When does the tail 1/r⁶ + 2/r⁸ + 5/r¹⁰ outside a hard core first bind in two dimensions, |m| = 1? Pointwise and averaged bounds

Take H = −∇² − g v(r) (ħ = 1, mass ½) in the continuum in two dimensions, with v(r) = 1/r⁶ + 2/r⁸ + 5/r¹⁰ outside a hard core at r = 1, where the wavefunction vanishes. Bound states with |m| = 1 appear at g = g₁, g₂, …. Write the radial function at zero energy as f/r, and bound g₁ by iterating from f₀ = 1. Compare the start 1 − 1/r⁴, and the case of |m| = 2.

Bounds are rounded outwards (lower ones down, upper ones up), and Temple's parameter ρ is rounded down. Errors and gaps come from the printed numbers.

Let h = Gf be the bounded solution of −h″ + h′/r = v f with h(1) = 0. G has a positive kernel and eigenvalues 1/gⱼ, so g₁ lies between the extremes of f/Gf for any positive f (Collatz–Wielandt). Put fₙ₊₁ = Gfₙ.

v f₀ = 1/r⁶ + 2/r⁸ + 5/r¹⁰
f₁ = 7/48 − 1/(24r⁴) − 1/(24r⁶) − 1/(16r⁸)
f₀/f₁ has its minimum 1/(7/48) = 48/7 ≈ 6.8571 at r = ∞, and diverges at r = 1. Indeed f₀ − (48/7)f₁ = z⁴(2 + 2z² + 3z⁴)/7 ≥ 0, with z = 1/r.
v f₁ = 7/(48r⁶) + 7/(24r⁸) + 11/(16r¹⁰) − 1/(8r¹²) − 17/(48r¹⁴) − 1/(3r¹⁶) − 5/(16r¹⁸)
f₂ = 2423/161280 − 7/(1152r⁴) − 7/(1152r⁶) − 11/(1280r⁸) + 1/(960r¹⁰) + 17/(8064r¹²) + 1/(672r¹⁴) + 5/(4608r¹⁶)
f₁/f₂ has its minimum (7/48)/(2423/161280) = 23520/2423 ≈ 9.7070 at r = ∞, and has its maximum, from the slopes, (11/12)/(1121/20160) = 18480/1121 ≈ 16.485 at r = 1. Indeed f₁ − (23520/2423)f₂ = z⁴(1 − z²)(2014 + 4028z² + 6461z⁴ + 5285z⁶ + 2905z⁸ + 1225z¹⁰)/116304 ≥ 0, with z = 1/r. Then f₃ and f₄ are found in the same way, but not written out.

G is symmetric, so aᵢ₊ⱼ = ∫₁^∞ v fᵢ fⱼ dr/r depends only on i + j, and each aₖ/aₖ₊₁ is a Rayleigh quotient above g₁.
a₀ = 1/6 + 1/4 + 1/2 = 11/12 ≈ 0.9166667
a₁ = 7/288 + 7/192 + 11/160 − 1/96 − 17/672 − 1/48 − 5/288 = 1121/20160 ≈ 0.05560516, a₀/a₁ = 18480/1121 ≈ 16.48528
a₂ = 985741/207567360 ≈ 0.004749017, a₁/a₂ = 11541816/985741 ≈ 11.70877
a₃ ≈ 0.0004242206, a₂/a₃ ≈ 11.19469
a₄ ≈ 0.00003823331, a₃/a₄ ≈ 11.09558

Temple's inequality needs a number ρ ≤ g₂. Here Tr G = ∫₁^∞ r v (1 − 1/r²) dr/2 = 7/48 ≈ 0.14583, so g₁ ≤ a₁/a₂ ≤ 11.71 gives g₂ ≥ 1/(7/48 − 1/11.71) ≥ 16.5. With ρ = 16.5, g₁ ≥ (ρaₖ₊₁ − aₖ)/(ρaₖ₊₂ − aₖ₊₁) if the numerator is positive, and k = 0 gives about 0.000818452/0.0227536. The row for fₙ gives the extremes of fₙ₋₁/fₙ, and then Temple's lower and Rayleigh's upper bound from the unrounded moments up to a₂ₙ, each pair with its relative gap.

iterate | least ratio | greatest | gap/g₁ | Temple | Rayleigh | gap/g₁
f₁ | 6.8 | none | open | 0.03 | 11.71 | 106%
f₂ | 9.7 | 16.5 | 61% | 10.89 | 11.096 | 1.9%
f₃ | 10.67 | 11.71 | 9.4% | 11.0581 | 11.0686 | 0.095%
f₄ | 10.96 | 11.20 | 2.2% | 11.06648 | 11.067067 | 0.0053%

A validated node count gives 11.0669764 < g₁ < 11.0669765, and g₂ ≈ 46.17. Measured from the middle of that interval, the last step divided the least ratio's error by 3.7 and Rayleigh's by 18. Knowing g₂ ≥ 46.1 would raise Temple's bound at f₂ to 11.0641, and cut its error from 1.6% to 0.026%.

Starting instead from f₀ = 1 − 1/r⁴:
v f₀ = 1/r⁶ + 2/r⁸ + 4/r¹⁰ − 2/r¹² − 5/r¹⁴
f₁ = 73/840 − 1/(24r⁴) − 1/(24r⁶) − 1/(20r⁸) + 1/(60r¹⁰) + 5/(168r¹²)
f₀/f₁ has an interior minimum just above 10.81 at r ≈ 1.3, and has its maximum, from the slopes, 4/(41/140) = 560/41 ≈ 13.659 at r = 1.
v f₁ = 73/(840r⁶) + 73/(420r⁸) + 11/(28r¹⁰) − 1/(8r¹²) − 41/(120r¹⁴) − 7/(24r¹⁶) − 157/(840r¹⁸) + 1/(7r²⁰) + 25/(168r²²)
f₂ = 523/66528 − 73/(20160r⁴) − 73/(20160r⁶) − 11/(2240r⁸) + 1/(960r¹⁰) + 41/(20160r¹²) + 1/(768r¹⁴) + 157/(241920r¹⁶) − 1/(2520r¹⁸) − 5/(14784r²⁰)
f₁/f₂ has an interior minimum just above 11.022 at r ≈ 1.4, and has its maximum, from the slopes, (41/140)/(34553/1330560) = 389664/34553 ≈ 11.277 at r = 1.
a₀ = 1/6 + 1/4 + 3/10 − 1/3 − 9/14 + 1/8 + 5/18 = 361/2520 ≈ 0.1432540
a₁ = 978493/75675600 ≈ 0.01293010, a₀/a₁ = 10840830/978493 ≈ 11.07911
a₂ ≈ 0.001168156, a₁/a₂ ≈ 11.06881
So a₁/a₂ gives g₁ ≤ 11.0689, an error of 0.017% instead of 5.8%, and f₁/f₂ lies between 11.022 and 11.28, a gap of 2.3% instead of 61%.

For |m| = 2, the radial function is f/r², −h″ + 3h′/r = v f with h(1) = 0, and aᵢ₊ⱼ = ∫₁^∞ v fᵢ fⱼ dr/r³. From f₀ = 1:
v f₀ = 1/r⁶ + 2/r⁸ + 5/r¹⁰
f₁ = 7/60 − 1/(32r⁴) − 1/(30r⁶) − 5/(96r⁸)
f₀/f₁ has its minimum 1/(7/60) = 60/7 ≈ 8.5714 at r = ∞, and diverges at r = 1. Indeed f₀ − (60/7)f₁ = z⁴(15 + 16z² + 25z⁴)/56 ≥ 0, with z = 1/r.
v f₁ = 7/(60r⁶) + 7/(30r⁸) + 53/(96r¹⁰) − 23/(240r¹²) − 11/(40r¹⁴) − 13/(48r¹⁶) − 25/(96r¹⁸)
f₂ = 12829/1382400 − 7/(1920r⁴) − 7/(1800r⁶) − 53/(9216r⁸) + 23/(33600r¹⁰) + 11/(7680r¹²) + 13/(12096r¹⁴) + 5/(6144r¹⁶)
f₁/f₂ has its minimum (7/60)/(12829/1382400) = 161280/12829 ≈ 12.572 at r = ∞, and has its maximum, from the slopes, (89/120)/(19247/604800) = 448560/19247 ≈ 23.305 at r = 1. Indeed f₁ − (161280/12829)f₂ = z⁴(1 − z²)(89805 + 185597z² + 310072z⁴ + 257080z⁶ + 146200z⁸ + 63000z¹⁰)/6157920 ≥ 0, with z = 1/r.
a₀ = 1/8 + 1/5 + 5/12 = 89/120 ≈ 0.7416667
a₁ = 7/480 + 7/300 + 53/1152 − 23/3360 − 11/640 − 13/864 − 5/384 = 19247/604800 ≈ 0.03182374, a₀/a₁ = 448560/19247 ≈ 23.30545
a₂ ≈ 0.0019877948, a₁/a₂ ≈ 16.00957
a₃ ≈ 0.00013117620, a₂/a₃ ≈ 15.15362
a₄ ≈ 8.7623008×10⁻⁶, a₃/a₄ ≈ 14.97052
Tr G² = 3421/691200 ≈ 0.0049494 and g₁ ≤ a₁/a₂ ≤ 16.01 allow ρ = 30.8. Temple's quotient at f₂ is about 0.00205243/0.000138703, so the moments give 14.79 ≤ g₁ ≤ 14.971, while f₁/f₂ lies between 12.5 and 23.4. These gaps are 1.2% and 73% of the node count's g₁ ≈ 14.91.